Bosons with frustrated hopping on the ruby lattice at fixed chemical potential: moment bootstrap

Each site of the infinite ruby lattice (the 3.4.6.4 tiling) holds any number of bosons, n = b†b. A site has 2 hexagon bonds and 2 triangle bonds.
H = Σ_hexagon (b_i†b_j + h.c.) + 3 Σ_triangle (b_i†b_j + h.c.) + 15 Σ n_i(n_i − 1) − 42 Σ n_i.
Bound e, the lowest energy per site over all particle numbers.

Bounds and proved ranges are rounded outwards (lower ends down, upper ends up). Gaps come from the rounded bounds.

For a first lower bound, dropping (b_i + b_j)†(b_i + b_j) ≥ 0 from every bond leaves 15n(n − 1) − 50n on each site. For n = 0, 1, 2, … this convex function starts 0, −50, −70, −60, −20, so e ≥ −70.

Trial states give the upper bounds −54.71 from a mean-field product with ⟨n⟩ = 1.98 to 2.00 and |⟨b⟩| = 0.78 to 1.00; −56.18 from a product of clusters of 3 sites.

The bootstrap works with the moments of a large periodic lattice's ground state, which stays a ground state when averaged over the space group, complex conjugation and the global phase. Let 1 be a neighbour of site 0 across a hexagon bond and 2 be a neighbour across a triangle bond, and average over the choices. Then
e = −42⟨n⟩ + 15⟨b†²b²⟩ + 2⟨b₀†b₁⟩ + 6⟨b₀†b₂⟩.
Minimizing this under constraints that the ground state obeys gives a lower bound. For any operators O, the matrix ⟨O†O′⟩ is positive (positivity), and ⟨[H, O]⟩ = 0 (stationarity). As no O can lower the energy, the matrix G(O, O′) = ½⟨O†[H, O′] + O′†[H, O]⟩ is positive too (stability). For example,
G(b, b) = 42⟨n⟩ − 30⟨b†²b²⟩ − 2⟨b₀†b₁⟩ − 6⟨b₀†b₂⟩
G(b†, b†) = −42 + 18⟨n⟩ + 30⟨b†²b²⟩ + 2⟨b₀†b₁⟩ + 6⟨b₀†b₂⟩
G(n, n) = −2⟨b₀†b₁⟩ − 6⟨b₀†b₂⟩
G(b², b²) = 54⟨b†²b²⟩ − 60⟨b†³b³⟩ − 4⟨b₀†²b₀b₁⟩ − 12⟨b₀†²b₀b₂⟩
G(b†b², b†b²) = 12⟨b†²b²⟩ − 48⟨b†³b³⟩ − 30⟨b†⁴b⁴⟩ − 4⟨b₀†²b₀b₁⟩ − 12⟨b₀†²b₀b₂⟩ − 2⟨b₀†³b₀²b₁⟩ − 6⟨b₀†³b₀²b₂⟩
G(b†², b†²) = −108 + 144⟨n⟩ + 306⟨b†²b²⟩ + 60⟨b†³b³⟩ + 8⟨b₀†b₁⟩ + 24⟨b₀†b₂⟩ + 4⟨b₀†²b₀b₁⟩ + 12⟨b₀†²b₀b₂⟩
G(b, b†b²) = 12⟨b†²b²⟩ − 30⟨b†³b³⟩ − 2⟨b₀†²b₀b₁⟩ − 6⟨b₀†²b₀b₂⟩

The first rung is positivity for the operators 1, b₀², b₀³, and b, b† and n on site 0 and its 4 neighbours. Later rungs add stationarity and stability, which grow with the moments in use, and these groups of operators with their adjoints (not counting any that the first rung has):
hops (8 operators): b_i†b_j, n_j on bonds at site 0
far (40 operators): b within three steps
two-step (28 operators): b_i†b_k for two-step paths that contain site 0, other than the hops
cubics (42 operators): b_i, n_i b_i, n_i b_j, b_i†b_j² on the hops' bonds
pairs (17 operators): b_i², b_i b_j there
quartics (25 operators): b_i†²b_i², b_i†²b_i b_j, n_i n_j there
integers: ⟨O†(n₀ − m)(n₀ − m − 1)O′⟩ is positive, for m = 0…3 and O of degree 2 or less
Each dual certificate is checked in interval arithmetic. Its residual is controlled by a priori bounds ⟨b†ᵏbᵏ⟩ ≤ 2.7, 4.5, 5.5, 4.6, … for k = 1, 2, …, which follow from G(bᵏ, bᵏ) ≥ 0.

Each row keeps the earlier constraints. Where there was a choice, the first column shows the gap that each candidate would leave, and the best was taken. Gaps to −56.18 are relative to the size of the best trial state's hopping energy, which is 3.43.
gap if added | added | moments | largest matrix | e ≥ | gap | seconds (other candidates excluded)
– | first rung | 13 | 6 | −64.07 | 230% | 0.02
– | stationarity and stability | 24 | 6 | −64.07 | 230% | 0.03
hops 68%, far 230%, two-step 143%, cubics 126%, pairs 230%, quartics 152%, integers 228% | hops | 126 | 14 | −58.50 | 68% | 0.05
far 66%, two-step 44%, cubics 59%, pairs 63%, quartics 45%, integers 68% | two-step | 313 | 42 | −57.68 | 44% | 0.2
far 44%, cubics 42%, pairs 42%, quartics 33%, integers 44% | quartics | 655 | 67 | −57.30 | 33% | 0.8
far 32%, cubics 28%, pairs 33%, integers 33% | cubics | 1013 | 67 | −57.15 | 28% | 3
far 25%, pairs 28%, integers 28% | far | 1684 | 67 | −57.05 | 25% | 9
pairs 25%, integers 25% | integers | 1709 | 67 | −57.04 | 25% | 11
– | pairs | 1709 | 67 | −57.04 | 25% | 10
The last rung has 212 stationarity equations. Its gap is 57% without stability, 42%* without quartics, 34% without two-step, 33% without hops, 32% without cubics, 28% without far, 27% without stationarity and still 25% without integers or without pairs. An asterisk means that the solver stalled short of the optimum, and the entry is the best that was certified with those constraints or some of them.

Some optimal moments of the first and last rungs follow. They are uncertified, and quantities at an optimum use their unrounded values. Extremizing a moment on the last rung, with the energy held below the best trial state's, proves a range for it. A dash marks a first-rung moment that isn't in e, or a range that wasn't calculated.
moment | first rung | last rung | proved range
⟨n⟩ | 2.07 | 1.99 | 1.82 to 2.14
⟨b†²b²⟩ | 2.20 | 2.14 | 1.73 to 2.67
⟨b₀†b₁⟩ | −2.07 | −0.85 | −1.32 to −0.03
⟨b₀†b₂⟩ | −1.033 | −0.639 | –
⟨n₀n₁⟩ | – | 3.932 | –
⟨b†³b³⟩ | – | 0.492 | –
At the last optimum, G(b, b†b²)² ≤ G(b, b) G(b†b², b†b²) reads 19.3² ≤ 24.9 × 22.7. The bounds leave open whether the density is exactly 2. In all, −57.04 ≤ e ≤ −56.18. Fitted to the last rung's moments, the operator A ≈ b₀ − 0.9n₀b₀ + 0.2 Σ_hexagon b_j − 0.23 Σ_triangle b_j − 0.13n₀ Σ_hexagon b_j − 0.042n₀ Σ_triangle b_j − 0.092 Σ_hexagon n_j b_j + 0.31 Σ_triangle n_j b_j has ⟨A†A⟩ = 0.088 before rounding, against 2.0 for its first term alone, so its square is a nearly tight constraint.

With stationarity, stability, hops, two-step and quartics added, at other chemical potentials:
coefficient of Σ n | e ≥ | trial state's e | ⟨n⟩
−27 | −30.40 | −29.01 | −0.81 to 1.82
−69/2 | −43.09 | −41.39 | 1.46 to 2.07
−99/2 | −73.17 | −71.33 | 1.90 to 2.55
−57 | −90.94 | −88.22 | 2.10 to 2.85